Building the Kantorovich potential of four dipoles on 8 sites of a square lattice

A finite lattice model has four dipoles, at most one per site. The sites are A (1,0), B (2,0), C (1,1), D (2,1), E (3,1), F (0,2), G (1,2), H (2,2):

    A B
    C D E
  F G H

The dipolar pair energy 200/r³ is rounded to w = 200, 71, 25, 18, 9, 6 at squared distances r² = 1, 2, 4, 5, 8, 10. The mean occupations are ρ = A 0.9, B 0.95, C 0.45, D 0.5, E 0.6, F 0.15, G 0.2, H 0.25. A plan is a mixture of configurations (lists of occupied sites) with these means, and V is the least mean repulsion of any plan. No quantum state with these occupations has less.

The pair energies are
    B   C   D   E  F   G   H
A 200 200  71  18 18  25  18
B      71 200  71  9  18  25
C         200  25 71 200  71
D             200 18  71 200
E                  6  18  71
F                    200  25
G                        200

Given any potential u on the sites, call a configuration's repulsion minus its sum of u its net energy. If c is the lowest of the 70 net energies, averaging gives V ≥ c + Σ u_i ρ_i. Start from u = 0. The lowest configuration is AEFH, so V ≥ c = 18 + 18 + 18 + 6 + 71 + 25 = 156.

If every lowest configuration has at most k dipoles in a set S, but ρ(S) > k, raising u on S by δ gains δ(ρ(S) − k), until a fuller configuration ties. Each step scans many sets for an S with a large gain. It lists the configurations that are lowest, then one that ties with them soonest and its present net energy.
1. S = ABCDG has ρ = 3 but gets 1 from AEFH. ABEG has 3 there, at 350, so δ = 194/2 = 97. Now u = (97, 97, 97, 97, 0, 0, 97, 0), c = 59, V ≥ 350.
2. S = ABCD has ρ = 2.8 but gets at most 2 from ABEG, AEFH, BCEF. ABDG has 3 there, at 585 − 97 − 97 − 97 − 97 = 197, so δ = 138. Now u = (235, 235, 235, 235, 0, 0, 97, 0), c = −217, V ≥ 460.4.
3. S = ABCDEH has ρ = 3.65 but gets 3 from ABDG, ABEG, BCEF. BCEH has 4 there, at 334 − 235 − 235 = −136, so δ = 81. Now u = (316, 316, 316, 316, 81, 0, 97, 81), c = −460, V ≥ 513.05.
4. S = ABDEH has ρ = 3.2 but gets at most 3 from ABDG, ABEG, BCEF, BCEH. ABEH has 4 there, at 403 − 316 − 316 − 81 − 81 = −391, so δ = 69. Now u = (385, 385, 316, 385, 150, 0, 97, 150), c = −667, V ≥ 526.85.
5. S = ACDEF has ρ = 2.6 but gets 2 from ABDG, ABEG, ABEH, BCEH. ABCE has 3 there, at 585 − 385 − 385 − 316 − 150 = −651, so δ = 16. Now u = (401, 385, 332, 401, 166, 16, 97, 150), c = −699, V ≥ 536.45.
6. S = BDE has ρ = 2.05 but gets 2 from ABCE, ABDG, ABEG, ABEH, BCEH. ABDE has 3 there, at 760 − 401 − 385 − 401 − 166 = −593, so δ = 106. Now u = (401, 491, 332, 507, 272, 16, 97, 150), c = −911, V ≥ 541.75.
7. S = ACDH has ρ = 2.1 but gets at most 2 from ABCE, ABDE, ABDG, ABEG, ABEH, BCEH. ABDH has 3 there, at 714 − 401 − 491 − 507 − 150 = −835, so δ = 76. Now u = (477, 491, 408, 583, 272, 16, 97, 226), c = −1063, V ≥ 549.35.
8. S = ACDEFGH has ρ = 3.05 but gets 3 from ABCE, ABDE, ABDG, ABDH, ABEH, BCEH. ACDE has 4 there, at 714 − 477 − 408 − 583 − 272 = −1026, so δ = 37. Now u = (514, 491, 445, 620, 309, 53, 134, 263), c = −1174, V ≥ 551.2.
9. S = F has ρ = 0.15 but gets none from ABCE, ABDE, ABDG, ABDH, ABEH, ACDE, ADEG, BCEH. ADEF has 1 there, at 331 − 514 − 620 − 309 − 53 = −1165, so δ = 9. Now u = (514, 491, 445, 620, 309, 62, 134, 263), c = −1174, V ≥ 552.55.
10. S = BF has ρ = 1.1 but gets at most 1 from ABCE, ABDE, ABDG, ABDH, ABEH, ACDE, ADEF, ADEG, BCEH. ABDF has 2 there, at 516 − 514 − 491 − 620 − 62 = −1171, so δ = 3. Now u = (514, 494, 445, 620, 309, 65, 134, 263), c = −1177, V ≥ 552.85.

The lowest configurations can now be mixed into ρ, and such a plan attains the bound:
probability | configuration | repulsion | sum of u
0.35 | ABCE | 200 + 200 + 18 + 71 + 71 + 25 = 585 | 1762
0.2 | ABDG | 200 + 71 + 25 + 200 + 18 + 71 = 585 | 1762
0.1 | ABDF | 200 + 71 + 18 + 200 + 9 + 18 = 516 | 1693
0.1 | ABDH | 200 + 71 + 18 + 200 + 25 + 200 = 714 | 1891
0.1 | BCEH | 71 + 71 + 25 + 25 + 71 + 71 = 334 | 1511
0.05 | ABDE | 200 + 71 + 18 + 200 + 71 + 200 = 760 | 1937
0.05 | ABEH | 200 + 18 + 18 + 71 + 25 + 71 = 403 | 1580
0.05 | ADEF | 71 + 18 + 18 + 200 + 18 + 6 = 331 | 1508
Hence V = 0.35·585 + 0.2·585 + 0.1·516 + 0.1·714 + 0.1·334 + 0.05·760 + 0.05·403 + 0.05·331 = 552.85, which is 134.53 below the mean field, Σ_{i<j} w_ij ρ_i ρ_j = 687.38. Relative to that 134.53, the gap was 295% initially, 69% after step 2, 12% after step 5, 1.2% after step 8 and 0.22% after step 9.